# Squares built from the electrons' equations of motion: the out-of-plane π electrons of the cation O=C=C=[OH+]

The cation C₂HO₂⁺ (SMILES O=C=C=[OH+], with its heavy atoms numbered from the left). Bond lengths in Å: O1–C2 1.14; C3–O4 1.21. We keep 4 electrons in 4 atom-centred combinations of RHF/cc-pVDZ orbitals, and freeze the other 24. They are 1 = p(O1), 2 = p(C2), 3 = p(C3), 4 = p(O4). Only the Coulomb integrals (pp|qq) are kept, and the mean field of the others is included in h.

H = Σ h_pq E_pq + ½ Σ (pq|rs) (E_pq E_rs − δ_qr E_ps), where E_pq = a†_p↑ a_q↑ + a†_p↓ a_q↓. It is defined by these rounded integrals, in units of 10 millihartree, with h_pq = h_qp and (pq|rs) = (qp|rs) = (rs|pq). Any others are zero.
h11 = −174, h22 = −157, h33 = −153, h44 = −192, h12 = −20, h13 = 4, h14 = −1, h23 = −15, h24 = 3, h34 = −17
(11|11) = 85, (11|22) = 40, (11|33) = 21, (11|44) = 15, (22|22) = 67, (22|33) = 33, (22|44) = 21, (33|33) = 66, (33|44) = 38, (44|44) = 83

Proved bounds are rounded outwards, and the gaps between them come from the printed numbers. Means, estimates and other approximate numbers below are rounded one at a time, so a list of them can miss its exact total in the last digit, and one that shows as zero may just be small. The bounds and gains that are used to compare choices come from unrounded coefficients, so a proof with rounded ones can differ from them. Choices that are combined are tuned again together, so their gains do not simply add.

The aim is to bound the lowest energy E of 4 electrons from below, with one pair of squares for each spin orbital. Write a1 = a_1↑, s1↓ = 2 a†_1↓ a_1↓ − 1, z1 = E_11 − 1, T12 = E_12 + E_21 and |A|² = A†A. In these terms,
H = −508 − 55.5 z1 − 29.5 z2 − 28 z3 − 76.5 z4 − 20 T12 + 4 T13 − T14 − 15 T23 + 3 T24 − 17 T34 + 42.5 z1² + 33.5 z2² + 33 z3² + 41.5 z4² + 40 z1 z2 + 21 z1 z3 + 15 z1 z4 + 33 z2 z3 + 21 z2 z4 + 38 z3 z4

## A trial state

For an upper bound use a Gutzwiller state ψ. Start from the determinant with these molecular orbitals, given as unnormalized combinations of orbitals 1 to 4:
two electrons in each of (−3, 2, 16, 50) and (50, 24, 5, 0)
Expand it in occupations of the original orbitals, and multiply each term by g_p for every doubly occupied p, with g = (0.4, 1, 0.9, 0.5).
Summing exactly over its determinants gives, after rounding,
⟨z⟩ ≈ (0.16, −0.17, −0.51, 0.52), with the variances (0.29, 0.30, 0.30, 0.29)
⟨T12⟩ ≈ 1.76, ⟨T13⟩ ≈ 0.18, ⟨T14⟩ ≈ −0.31, ⟨T23⟩ ≈ 0.37, ⟨T24⟩ ≈ 0.07, ⟨T34⟩ ≈ 1.60
and E ≤ −571.11.

## The squares

The commutator [a_p, H] is a sum of hops h_pq a_q, plus a_p times the potential of the other electrons. Take an operator of that form, with adjustable coefficients:
B_p = (φ_p + Δ_p s_p↓) a_p + Σ f_pq a_q, with φ_p = v_p + Σ Λ_pq z_q, and both sums over q ≠ p.
If B_p were exactly [a_p, H − μN], and removing an electron from p and adding one to it each cost a sharp energy w, measured from the chemical potential μ, then w a_p + B_p and w a_p† − B_p† would both annihilate the ground state. Scaling w and B_p together only changes the weight of their squares, so our w needn't be that energy. So let G_p be (|w a_p + B_p|² + |w a_p† − B_p†|²)/4w, plus the same with the spins exchanged. Its terms with six fermion operators cancel, and expanding gives
G_p = w/2 + ½ Σ f_pq (1 − Λ_pq/2w) T_pq + Δ_p (2 z_p² − 1) + (1 + Δ_p/w) φ_p z_p + (Σ f_pq² + Δ_p² + φ_p²)/2w ≥ 0.
We allow an f_pq only where h_pq isn't zero. Then f_pq + f_qp ≈ 2 h_pq would pay for a whole hop, though it is usually best to pay for only part. Each Δ_p takes 2 Δ_p z_p² out of the repulsion, and the constant is least when w² ≈ Σ f_pq² + Δ_p² + v_p². Whatever hopping is left over can still be bounded by filling levels, and whatever repulsion is left over can be dropped, so long as it stays positive.

## Using only each orbital's own repulsion

Begin with every Λ = 0. For charges that add up to zero, the repulsion is at least about 13.0 Σ z², so equal Δ could be at most about 6.5. Tuning all the coefficients numerically, and keeping the best of five attempts after rounding, gives
w1 = 24.7, B1 = (−6.9 + 13.4 s1↓) a1 − 20.1 a2 − 2.6 a3 + 2.4 a4
w2 = 7.5, B2 = (2.6 + 3.1 s2↓) a2 − 6.1 a1 − 2.5 a3 − 0.5 a4
w3 = 12.4, B3 = (7.6 + 5.5 s3↓) a3 − 1.3 a1 − 4.2 a2 − 9.1 a4
w4 = 20.2, B4 = (−14.9 + 10.7 s4↓) a4 + 1.9 a1 − 1.5 a2 − 14.7 a3

Expanded and rounded, without the terms that round to zero, these give
G1 ≈ 12 − 10.6 z1 − 10.1 T12 − 1.3 T13 + 1.2 T14 + 26.8 z1²
G2 ≈ 4.7 + 3.7 z2 − 3.1 T12 − 1.3 T23 − 0.3 T24 + 6.2 z2²
G3 ≈ 8.4 + 11 z3 − 0.7 T13 − 2.1 T23 − 4.6 T34 + 11 z3²
G4 ≈ 13.2 − 22.8 z4 + T14 − 0.8 T24 − 7.4 T34 + 21.4 z4²

What the unrounded G leave is
H − Σ G ≈ −546.2 − 44.9 z1 − 33.2 z2 − 39 z3 − 53.7 z4 − 6.9 T12 + 6 T13 − 3.2 T14 − 11.7 T23 + 4 T24 − 5.1 T34 + 15.7 z1² + 27.3 z2² + 22 z3² + 20.1 z4² + 40 z1 z2 + 21 z1 z3 + 15 z1 z4 + 33 z2 z3 + 21 z2 z4 + 38 z3 z4
Exact elimination shows that its quadratic part W(z), before rounding, is nonnegative for charges that add up to zero, so we can drop the square W(z − m), with the tuned centre m = (0.15, −0.21, −0.43, 0.49), which has the same sum as z. With the unrounded coefficients, that leaves a constant of at least −359.65 and a matrix of terms in the E_pq whose eigenvalues, rounded down, are −55.62, −53.56, −53.55 and −25.62. Filling the lowest gives E ≥ −359.65 − 2·55.62 − 2·53.56 = −578.01.

The lower bound is at most 6.90 below the upper bound. Evaluating each nonnegative part in ψ shows where that slack lies.

| part | slack |
| --- | --- |
| G1 | 0.49 |
| G2 | 0.25 |
| G3 | 0.72 |
| G4 | 1.18 |
| the dropped square W(z − m) | 2.71 |
| the one-electron part, above its minimum | 1.56 |
| rounding of the total and of the rows above | −0.01 |

## Adding the other orbitals' charges

The Δ are limited by the patterns of charges on which W nearly vanishes, and it is smallest on about (−0.9, 1.0, −0.9, 0.8). These squares make each charge fluctuate, but say nothing about how different charges are correlated, so the bound acts as if they fluctuated together in the cheapest way. A term Λ_pq lets G_p limit the covariance of z_p and z_q, so it should help most where the covariance that the bound assumes is furthest from that in ψ. The table has every pair. The last column is the gain from allowing that pair's two Λ (computed, allowing several squares for each orbital, and not proved).

| pair | covariance that the bound assumes | in ψ | gain |
| --- | --- | --- | --- |
| 1–2 | −0.25 | −0.28 | 0.65 |
| 1–3 | 0.22 | 0.00 | 1.32 |
| 1–4 | −0.20 | −0.01 | 1.15 |
| 2–3 | −0.25 | −0.02 | 1.21 |
| 2–4 | 0.22 | −0.01 | 1.29 |
| 3–4 | −0.20 | −0.27 | 0.61 |

A pair can help with others though not alone, so we start from all those in the table, and leave out each in turn, smallest gain first, if 90% of their combined gain remains. With several squares still allowed, all the pairs in the table would together gain about 1.93, and 1–3 and 2–3 alone give 1.74 of that. Tuning again as before, with just one G for each orbital, gives
w1 = 22, B1 = (−7.4 + 12.2 s1↓ − 2 z3) a1 − 17.8 a2 − 2.2 a3 + 1.3 a4
w2 = 12.6, B2 = (5 + 5.6 s2↓ + 1.2 z3) a2 − 10.2 a1 − 3.8 a3 − 0.8 a4
w3 = 3.9, B3 = (2 + 1.4 s3↓ − 9.3 z1 − 8.5 z2) a3 − 0.8 a1 − 2.6 a2 − 2.8 a4
w4 = 30.6, B4 = (−23.2 + 16.6 s4↓) a4 + 1.8 a1 − 2 a2 − 22.2 a3

Expanded and rounded, without the terms that round to zero, these give
G1 ≈ 10.8 − 11.5 z1 + 0.7 z3 − 8.9 T12 − 1.2 T13 + 0.7 T14 + 24.4 z1² + 0.1 z3² − 3.1 z1 z3
G2 ≈ 7.7 + 7.2 z2 + 0.5 z3 − 5.1 T12 − 1.8 T23 − 0.4 T24 + 11.2 z2² + 0.1 z3² + 1.7 z2 z3
G3 ≈ 3.3 − 4.8 z1 − 4.4 z2 + 2.7 z3 − 0.9 T13 − 2.7 T23 − 1.4 T34 + 11.1 z1² + 9.3 z2² + 2.8 z3² + 20.3 z1 z2 − 12.6 z1 z3 − 11.6 z2 z3
G4 ≈ 20.2 − 35.8 z4 + 0.9 T14 − T24 − 11.1 T34 + 33.2 z4²

What the unrounded G leave is
H − Σ G ≈ −549.9 − 39.2 z1 − 32.4 z2 − 31.9 z3 − 40.7 z4 − 6 T12 + 6 T13 − 2.6 T14 − 10.5 T23 + 4.4 T24 − 4.5 T34 + 7 z1² + 13 z2² + 30.1 z3² + 8.3 z4² + 19.7 z1 z2 + 36.7 z1 z3 + 15 z1 z4 + 42.8 z2 z3 + 21 z2 z4 + 38 z3 z4
Exact elimination shows that its quadratic part W(z), before rounding, is nonnegative for charges that add up to zero, so we can drop the square W(z − m), with the tuned centre m = (0.13, −0.06, −0.17, 0.1), which has the same sum as z. With the unrounded coefficients, that leaves a constant of at least −389.11 and a matrix of terms in the E_pq whose eigenvalues, rounded down, are −46.86, −46.73, −46.71 and −20.49. Filling the lowest gives E ≥ −389.11 − 2·46.86 − 2·46.73 = −576.29.

The lower bound is at most 5.18 below the upper bound. Evaluating each nonnegative part in ψ shows where that slack lies.

| part | slack |
| --- | --- |
| G1 | 0.58 |
| G2 | 0.40 |
| G3 | 0.71 |
| G4 | 1.94 |
| the dropped square W(z − m) | 0.25 |
| the one-electron part, above its minimum | 1.29 |
| rounding of the total and of the rows above | 0.01 |

## Result

So −576.29 ≤ E ≤ −571.11 is proved for this Hamiltonian. The window is 5.18 wide (about 52 millihartree). Diagonalizing in floating point gives E ≈ −571.32, which isn't part of the proof.

# The same method for the out-of-plane π electrons of the cation O=C=C=[OH+] with its O1–C2 bond stretched to 1.35 Å

The cation C₂HO₂⁺ (SMILES O=C=C=[OH+], with its heavy atoms numbered from the left), with its O1–C2 bond stretched from 1.14 to 1.35 Å. Bond lengths in Å: C3–O4 1.21. We keep 4 electrons in 4 atom-centred combinations of RHF/cc-pVDZ orbitals, and freeze the other 24. They are 1 = p(O1), 2 = p(C2), 3 = p(C3), 4 = p(O4). Only the Coulomb integrals (pp|qq) are kept, and the mean field of the others is included in h.

H = Σ h_pq E_pq + ½ Σ (pq|rs) (E_pq E_rs − δ_qr E_ps), where E_pq = a†_p↑ a_q↑ + a†_p↓ a_q↓. It is defined by these rounded integrals, in units of 10 millihartree, with h_pq = h_qp and (pq|rs) = (qp|rs) = (rs|pq). Any others are zero.
h11 = −161, h22 = −151, h33 = −154, h44 = −193, h12 = −13, h13 = 3, h14 = −1, h23 = −15, h24 = 3, h34 = −17
(11|11) = 82, (11|22) = 35, (11|33) = 19, (11|44) = 14, (22|22) = 65, (22|33) = 33, (22|44) = 21, (33|33) = 66, (33|44) = 38, (44|44) = 83

The aim is to bound the lowest energy E of 4 electrons from below, with one pair of squares for each spin orbital. Write a1 = a_1↑, s1↓ = 2 a†_1↓ a_1↓ − 1, z1 = E_11 − 1, T12 = E_12 + E_21 and |A|² = A†A. In these terms,
H = −499 − 52 z1 − 29.5 z2 − 31 z3 − 78.5 z4 − 13 T12 + 3 T13 − T14 − 15 T23 + 3 T24 − 17 T34 + 41 z1² + 32.5 z2² + 33 z3² + 41.5 z4² + 35 z1 z2 + 19 z1 z3 + 14 z1 z4 + 33 z2 z3 + 21 z2 z4 + 38 z3 z4

## A trial state

For an upper bound use a Gutzwiller state ψ. Start from the determinant with these molecular orbitals, given as unnormalized combinations of orbitals 1 to 4:
two electrons in each of (−4, 2, 17, 50) and (50, 19, 6, 1)
Expand it in occupations of the original orbitals, and multiply each term by g_p for every doubly occupied p, with g = (0.25, 1, 0.9, 0.5).
Summing exactly over its determinants gives, after rounding,
⟨z⟩ ≈ (0.11, −0.15, −0.45, 0.49), with the variances (0.21, 0.24, 0.32, 0.29)
⟨T12⟩ ≈ 1.55, ⟨T13⟩ ≈ 0.25, ⟨T14⟩ ≈ −0.33, ⟨T23⟩ ≈ 0.49, ⟨T24⟩ ≈ −0.01, ⟨T34⟩ ≈ 1.61
and E ≤ −549.01.

## Using only each orbital's own repulsion

Begin with every Λ = 0. For charges that add up to zero, the repulsion is at least about 13.0 Σ z², so equal Δ could be at most about 6.5. Tuning all the coefficients numerically, and keeping the best of five attempts after rounding, gives
w1 = 19, B1 = (−3.8 + 14 s1↓) a1 − 12.6 a2 − 1.9 a3 + 1.5 a4
w2 = 5.8, B2 = (2.4 + 3.3 s2↓) a2 − 3.8 a1 − 2.5 a3 − 0.4 a4
w3 = 13.1, B3 = (6.6 + 5.9 s3↓) a3 − 1.3 a1 − 5.6 a2 − 9.4 a4
w4 = 18.6, B4 = (−14.3 + 10.3 s4↓) a4 + 1.5 a1 − 1.2 a2 − 13.3 a3

Expanded and rounded, without the terms that round to zero, these give
G1 ≈ 5.4 − 6.6 z1 − 6.3 T12 − T13 + 0.8 T14 + 28 z1²
G2 ≈ 2.8 + 3.8 z2 − 1.9 T12 − 1.3 T23 − 0.2 T24 + 6.6 z2²
G3 ≈ 8.3 + 9.6 z3 − 0.7 T13 − 2.8 T23 − 4.7 T34 + 11.8 z3²
G4 ≈ 12.2 − 22.2 z4 + 0.8 T14 − 0.6 T24 − 6.7 T34 + 20.6 z4²

What the unrounded G leave is
H − Σ G ≈ −527.7 − 45.4 z1 − 33.3 z2 − 40.6 z3 − 56.3 z4 − 4.8 T12 + 4.6 T13 − 2.5 T14 − 11 T23 + 3.8 T24 − 5.7 T34 + 13 z1² + 25.9 z2² + 21.2 z3² + 20.9 z4² + 35 z1 z2 + 19 z1 z3 + 14 z1 z4 + 33 z2 z3 + 21 z2 z4 + 38 z3 z4
Exact elimination shows that its quadratic part W(z), before rounding, is nonnegative for charges that add up to zero, so we can drop the square W(z − m), with the tuned centre m = (0.12, −0.29, −0.29, 0.46), which has the same sum as z. With the unrounded coefficients, that leaves a constant of at least −339.4 and a matrix of terms in the E_pq whose eigenvalues, rounded down, are −55.67, −53.47, −53.36 and −28.18. Filling the lowest gives E ≥ −339.4 − 2·55.67 − 2·53.47 = −557.68.

The lower bound is at most 8.67 below the upper bound.

| part | slack |
| --- | --- |
| G1 | 0.62 |
| G2 | 0.47 |
| G3 | 0.99 |
| G4 | 1.32 |
| the dropped square W(z − m) | 3.17 |
| the one-electron part, above its minimum | 2.10 |

## Adding the other orbitals' charges

The Δ are limited by the patterns of charges on which W nearly vanishes, and it is smallest on about (0.7, −0.9, 1.0, −0.8). The table has every pair. The last column is the gain from allowing that pair's two Λ (computed, allowing several squares for each orbital, and not proved).

| pair | covariance that the bound assumes | in ψ | gain |
| --- | --- | --- | --- |
| 1–2 | −0.16 | −0.20 | 0.75 |
| 1–3 | 0.18 | −0.01 | 1.25 |
| 1–4 | −0.15 | −0.01 | 1.03 |
| 2–3 | −0.22 | −0.04 | 1.09 |
| 2–4 | 0.18 | −0.01 | 1.27 |
| 3–4 | −0.20 | −0.27 | 0.82 |

A pair can help with others though not alone, so we start from all those in the table, and leave out each in turn, smallest gain first, if 90% of their combined gain remains. With several squares still allowed, all the pairs in the table would together gain about 1.92, and 2–3 and 2–4 alone give 1.76 of that. Tuning again as before, with just one G for each orbital, gives
w1 = 12.1, B1 = (−2.3 + 9.1 s1↓) a1 − 7.8 a2 − 1.3 a3 + 0.9 a4
w2 = 14.7, B2 = (5.3 + 9.6 s2↓ + 10.8 z3 + 9.7 z4) a2 − 9.4 a1 − 4.1 a3 − 0.6 a4
w3 = 15.3, B3 = (8 + 7.1 s3↓ + 0.6 z2) a3 − 1.6 a1 − 6.6 a2 − 10.8 a4
w4 = 19, B4 = (−15.7 + 10.7 s4↓ − 3.3 z2) a4 + 1.3 a1 − 1.3 a2 − 13.4 a3

Expanded and rounded, without the terms that round to zero, these give
G1 ≈ 3.2 − 4 z1 − 3.9 T12 − 0.7 T13 + 0.5 T14 + 18.2 z1²
G2 ≈ 5.4 + 8.8 z2 + 3.9 z3 + 3.5 z4 − 4.7 T12 − 1.3 T23 − 0.2 T24 + 19.2 z2² + 4 z3² + 3.2 z4² + 17.9 z2 z3 + 16 z2 z4 + 7.1 z3 z4
G3 ≈ 9.6 + 0.3 z2 + 11.7 z3 − 0.8 T13 − 3.2 T23 − 5.4 T34 + 14.2 z3² + 0.9 z2 z3
G4 ≈ 13.1 + 2.7 z2 − 24.5 z4 + 0.7 T14 − 0.7 T24 − 6.7 T34 + 0.3 z2² + 21.4 z4² − 5.2 z2 z4

What the unrounded G leave is
H − Σ G ≈ −530.4 − 48 z1 − 41.3 z2 − 46.6 z3 − 57.5 z4 − 4.4 T12 + 4.5 T13 − 2.1 T14 − 10.5 T23 + 3.9 T24 − 4.9 T34 + 22.8 z1² + 13 z2² + 14.8 z3² + 16.9 z4² + 35 z1 z2 + 19 z1 z3 + 14 z1 z4 + 14.3 z2 z3 + 10.1 z2 z4 + 30.9 z3 z4
Exact elimination shows that its quadratic part W(z), before rounding, is nonnegative for charges that add up to zero, so we can drop the square W(z − m), with the tuned centre m = (0.19, −0.44, 0.09, 0.16), which has the same sum as z. With the unrounded coefficients, that leaves a constant of at least −344.57 and a matrix of terms in the E_pq whose eigenvalues, rounded down, are −53.5, −52.57, −52.47 and −28.15. Filling the lowest gives E ≥ −344.57 − 2·53.5 − 2·52.57 = −556.71.

The lower bound is at most 7.70 below the upper bound.

| part | slack |
| --- | --- |
| G1 | 0.45 |
| G2 | 0.71 |
| G3 | 1.22 |
| G4 | 1.58 |
| the dropped square W(z − m) | 1.72 |
| the one-electron part, above its minimum | 2.03 |
| rounding of the total and of the rows above | −0.01 |

## Result

So −556.71 ≤ E ≤ −549.01 is proved for this Hamiltonian. The window is 7.70 wide (about 77 millihartree). Diagonalizing in floating point gives E ≈ −549.26, which isn't part of the proof.

# The same method for the out-of-plane π electrons of the cation O=C=C=[OH+] with its O1–C2 bond stretched to 1.60 Å

The cation C₂HO₂⁺ (SMILES O=C=C=[OH+], with its heavy atoms numbered from the left), with its O1–C2 bond stretched from 1.14 to 1.60 Å. Bond lengths in Å: C3–O4 1.21. We keep 4 electrons in 4 atom-centred combinations of RHF/cc-pVDZ orbitals, and freeze the other 24. They are 1 = p(O1), 2 = p(C2), 3 = p(C3), 4 = p(O4). Only the Coulomb integrals (pp|qq) are kept, and the mean field of the others is included in h.

H = Σ h_pq E_pq + ½ Σ (pq|rs) (E_pq E_rs − δ_qr E_ps), where E_pq = a†_p↑ a_q↑ + a†_p↓ a_q↓. It is defined by these rounded integrals, in units of 10 millihartree, with h_pq = h_qp and (pq|rs) = (qp|rs) = (rs|pq). Any others are zero.
h11 = −155, h22 = −142, h33 = −152, h44 = −193, h12 = −8, h13 = 2, h23 = −15, h24 = 3, h34 = −17
(11|11) = 80, (11|22) = 31, (11|33) = 18, (11|44) = 13, (22|22) = 63, (22|33) = 33, (22|44) = 21, (33|33) = 66, (33|44) = 38, (44|44) = 83

The aim is to bound the lowest energy E of 4 electrons from below, with one pair of squares for each spin orbital. Write a1 = a_1↑, s1↓ = 2 a†_1↓ a_1↓ − 1, z1 = E_11 − 1, T12 = E_12 + E_21 and |A|² = A†A. In these terms,
H = −488 − 53 z1 − 25.5 z2 − 30 z3 − 79.5 z4 − 8 T12 + 2 T13 − 15 T23 + 3 T24 − 17 T34 + 40 z1² + 31.5 z2² + 33 z3² + 41.5 z4² + 31 z1 z2 + 18 z1 z3 + 13 z1 z4 + 33 z2 z3 + 21 z2 z4 + 38 z3 z4

## A trial state

For an upper bound use a Gutzwiller state ψ. Start from the determinant with these molecular orbitals, given as unnormalized combinations of orbitals 1 to 4:
two electrons in each of (−4, 2, 17, 50) and (50, 11, 6, 1)
Expand it in occupations of the original orbitals, and multiply each term by g_p for every doubly occupied p, with g = (0.1, 1, 0.85, 0.55).
Summing exactly over its determinants gives, after rounding,
⟨z⟩ ≈ (0.06, −0.20, −0.43, 0.58), with the variances (0.10, 0.21, 0.34, 0.27)
⟨T12⟩ ≈ 1.08, ⟨T13⟩ ≈ 0.37, ⟨T23⟩ ≈ 0.70, ⟨T24⟩ ≈ −0.16, ⟨T34⟩ ≈ 1.49
and E ≤ −533.37.

## Using only each orbital's own repulsion

Begin with every Λ = 0. For charges that add up to zero, the repulsion is at least about 13.0 Σ z², so equal Δ could be at most about 6.5. Tuning all the coefficients numerically, and keeping the best of five attempts after rounding, gives
w1 = 9.5, B1 = (−2.5 + 7.9 s1↓) a1 − 5.1 a2 − a3
w2 = 13, B2 = (7.1 + 8.2 s2↓) a2 − 7.1 a1 − 6.4 a3 − 0.5 a4
w3 = 5.7, B3 = (2.6 + 2.4 s3↓) a3 − 0.6 a1 − 2.8 a2 − 4 a4
w4 = 25.2, B4 = (−20.3 + 14.8 s4↓) a4 − 0.9 a2 − 17.5 a3

Expanded and rounded, without the terms that round to zero, these give
G1 ≈ 1.9 − 4.6 z1 − 2.6 T12 − 0.5 T13 + 15.8 z1²
G2 ≈ 6.3 + 11.6 z2 − 3.6 T12 − 3.2 T23 − 0.3 T24 + 16.4 z2²
G3 ≈ 3.7 + 3.7 z3 − 0.3 T13 − 1.4 T23 − 2 T34 + 4.8 z3²
G4 ≈ 16.4 − 32.2 z4 − 0.5 T24 − 8.8 T34 + 29.6 z4²

What the unrounded G leave is
H − Σ G ≈ −516.3 − 48.4 z1 − 37.1 z2 − 33.7 z3 − 47.3 z4 − 1.9 T12 + 2.8 T13 − 10.4 T23 + 3.7 T24 − 6.3 T34 + 24.2 z1² + 15.1 z2² + 28.2 z3² + 11.9 z4² + 31 z1 z2 + 18 z1 z3 + 13 z1 z4 + 33 z2 z3 + 21 z2 z4 + 38 z3 z4
Exact elimination shows that its quadratic part W(z), before rounding, is nonnegative for charges that add up to zero, so we can drop the square W(z − m), with the tuned centre m = (0.12, −0.28, −0.29, 0.45), which has the same sum as z. With the unrounded coefficients, that leaves a constant of at least −332.21 and a matrix of terms in the E_pq whose eigenvalues, rounded down, are −54.97, −50.84, −50.82 and −27.93. Filling the lowest gives E ≥ −332.21 − 2·54.97 − 2·50.84 = −543.83.

The lower bound is at most 10.46 below the upper bound.

| part | slack |
| --- | --- |
| G1 | 0.36 |
| G2 | 2.02 |
| G3 | 0.55 |
| G4 | 2.86 |
| the dropped square W(z − m) | 2.86 |
| the one-electron part, above its minimum | 1.80 |
| rounding of the total and of the rows above | 0.01 |

## Adding the other orbitals' charges

The Δ are limited by the patterns of charges on which W nearly vanishes, and it is smallest on about (0.6, −0.8, 1.0, −0.8). The table has every pair. The last column is the gain from allowing that pair's two Λ (computed, allowing several squares for each orbital, and not proved).

| pair | covariance that the bound assumes | in ψ | gain |
| --- | --- | --- | --- |
| 1–2 | −0.12 | −0.09 | 0.77 |
| 1–3 | 0.15 | −0.01 | 1.00 |
| 1–4 | −0.11 | −0.01 | 0.79 |
| 2–3 | −0.21 | −0.09 | 0.85 |
| 2–4 | 0.16 | −0.03 | 1.07 |
| 3–4 | −0.20 | −0.24 | 0.87 |

A pair can help with others though not alone, so we start from all those in the table, and leave out each in turn, smallest gain first, if 90% of their combined gain remains. With several squares still allowed, all the pairs in the table would together gain about 1.66, and 2–4 and 3–4 alone give 1.58 of that. Tuning again as before, with just one G for each orbital, gives
w1 = 18.5, B1 = (−5.4 + 16 s1↓) a1 − 9.2 a2 − 0.8 a3
w2 = 5.8, B2 = (4 + 4 s2↓ − 1.1 z4) a2 − 2.9 a1 − 2.7 a3 − 0.1 a4
w3 = 19.5, B3 = (4.2 + 11.2 s3↓ + 11.1 z4) a3 − 0.8 a1 − 9.1 a2 − 9.6 a4
w4 = 26.7, B4 = (−22.7 + 16.4 s4↓ − 3.4 z2 + 3.2 z3) a4 − 0.4 a2 − 17.3 a3

Expanded and rounded, without the terms that round to zero, these give
G1 ≈ 3.3 − 10.1 z1 − 4.6 T12 − 0.4 T13 + 32 z1²
G2 ≈ 3 + 6.8 z2 − 0.8 z4 − 1.5 T12 − 1.4 T23 − 0.1 T24 + 8 z2² + 0.1 z4² − 1.9 z2 z4
G3 ≈ 6.7 + 6.6 z3 + 2.4 z4 − 0.4 T13 − 4.6 T23 − 3.4 T34 + 22.4 z3² + 3.2 z4² + 17.5 z3 z4
G4 ≈ 17.2 + 2.9 z2 − 2.7 z3 − 36.6 z4 − 0.2 T24 − 8.1 T34 + 0.2 z2² + 0.2 z3² + 32.8 z4² − 0.4 z2 z3 − 5.5 z2 z4 + 5.2 z3 z4

What the unrounded G leave is
H − Σ G ≈ −518.2 − 42.9 z1 − 35.1 z2 − 33.9 z3 − 44.5 z4 − 2 T12 + 2.8 T13 − 9.1 T23 + 3.3 T24 − 5.4 T34 + 8 z1² + 23.3 z2² + 10.4 z3² + 5.4 z4² + 31 z1 z2 + 18 z1 z3 + 13 z1 z4 + 33.4 z2 z3 + 28.3 z2 z4 + 15.4 z3 z4
Exact elimination shows that its quadratic part W(z), before rounding, is nonnegative for charges that add up to zero, so we can drop the square W(z − m), with the tuned centre m = (−0.11, −0.21, −0.21, 0.53), which has the same sum as z. With the unrounded coefficients, that leaves a constant of at least −341.46 and a matrix of terms in the E_pq whose eigenvalues, rounded down, are −52.08, −48.3, −48.3 and −28.21. Filling the lowest gives E ≥ −341.46 − 2·52.08 − 2·48.3 = −542.22.

The lower bound is at most 8.85 below the upper bound.

| part | slack |
| --- | --- |
| G1 | 0.97 |
| G2 | 1.01 |
| G3 | 2.02 |
| G4 | 2.98 |
| the dropped square W(z − m) | 0.20 |
| the one-electron part, above its minimum | 1.66 |
| rounding of the total and of the rows above | 0.01 |

## Result

So −542.22 ≤ E ≤ −533.37 is proved for this Hamiltonian. The window is 8.85 wide (about 89 millihartree). Diagonalizing in floating point gives E ≈ −533.66, which isn't part of the proof.